Shooting with a truncated series for a quartic-plus-sextic potential in three dimensions

(a) A particle in three dimensions has H = −∇² + V with V = 2r⁶ − r⁴/4 (ħ²/2m = 1). E₀ is its lowest energy with angular momentum ℓ = 1. Enclose E₀ with a few terms of a Taylor series.
(b) As in (a), with V = 2r⁶ − r⁴/2.

(a) Writing ψ = rYf(r), with Y a spherical harmonic, makes f a radial function in 5 dimensions, with ∇²f = f″ + 4f′/r and weight r⁴.

Solve (H − E)Pφ = 0 by a series P = Σcₙrⁿ with c₀ = 1, and cut it off, leaving (H − E)Pφ = Rφ. If P > 0 and R ≥ 0, Barta's inequality gives E₀ ≥ E. If R ≤ 0 up to a first zero of P, then Pφ cut off there is a trial state, and E₀ ≤ E.

With E = 8 and φ = e^(−7r²/4), n(n + 3)cₙ = (7n − 9/2)cₙ₋₂ − (49/4)cₙ₋₄ − (1/4)cₙ₋₆ + 2cₙ₋₈. So c₂ = (19/2)/10 = 19/20 and c₄ = (893/40 − 49/4)/28 = 403/1120. Stopping there,
  P = 403r⁴/1120 + 19r²/20 + 1 > 0
  R = 403r¹⁰/560 + 8109r⁸/4480 − 1693r⁶/640 + 3597r⁴/2240 = r⁴(r² − 2/3)²(403r²/560 + 37223/13440) + 1397r⁶/1920 + 3239r⁴/8640 ≥ 0
so E₀ ≥ 8.

With E = 11 and φ = e^(−3r²/2), n(n + 3)cₙ = (6n − 8)cₙ₋₂ − 9cₙ₋₄ − (1/4)cₙ₋₆ + 2cₙ₋₈. So c₂ = 4/10 = 2/5, c₄ = (32/5 − 9)/28 = −13/140 and c₆ = (−13/5 − 18/5 − 1/4)/54 = −43/360. Stopping there,
  P(2) = 1 + 8/5 − 52/35 − 344/45 < 0
  −R = 43r¹²/180 + 1571r¹⁰/10080 − 1063r⁸/560 + 2573r⁶/1260 = r⁶(r² − 3/2)²(43r²/180 + 53/63) + r¹⁰/32 + 37r⁸/420 + 47r⁶/315 ≥ 0 up to r = 2
so E₀ ≤ 11.

So 8.00 ≤ E₀ ≤ 11.00, a gap of 31% of the height above the bottom of the well (9.83). Numerically (uncertified) E₀ ≈ 9.827. On the same scale the lower bound misses it by 19%, and the upper by 12%.

(b) With E = 8 and φ = e^(−7r²/4), n(n + 3)cₙ = (7n − 9/2)cₙ₋₂ − (49/4)cₙ₋₄ − (1/2)cₙ₋₆ + 2cₙ₋₈. So c₂ = (19/2)/10 = 19/20 and c₄ = (893/40 − 49/4)/28 = 403/1120. Stopping there,
  P = 403r⁴/1120 + 19r²/20 + 1 > 0
  R = 403r¹⁰/560 + 3853r⁸/2240 − 369r⁶/128 + 3037r⁴/2240 = r⁴(r² − 2/3)²(403r²/560 + 18007/6720) + 995r⁶/2688 + 9971r⁴/60480 ≥ 0
so E₀ ≥ 8.

With E = 21/2 and φ = e^(−3r²/2), n(n + 3)cₙ = (6n − 15/2)cₙ₋₂ − 9cₙ₋₄ − (1/2)cₙ₋₆ + 2cₙ₋₈. So c₂ = (9/2)/10 = 9/20, c₄ = (297/40 − 9)/28 = −9/160 and c₆ = (−513/320 − 81/20 − 1/2)/54 = −1969/17280. Stopping there,
  P(2) = 1 + 9/5 − 9/10 − 1969/270 < 0
  −R = 1969r¹²/8640 + 1919r¹⁰/34560 − 3751r⁸/1920 + 2987r⁶/1280 = r⁶(r² − 5/3)²(1969r²/8640 + 84517/103680) + 47r⁸/360 + 32299r⁶/466560 ≥ 0 up to r = 2
so E₀ ≤ 21/2 = 10.5.

So 8.00 ≤ E₀ ≤ 10.50, a gap of 26% of the height above the bottom of the well (9.58). Numerically (uncertified) E₀ ≈ 9.580. On the same scale the lower bound misses it by 16%, and the upper by 9.6%.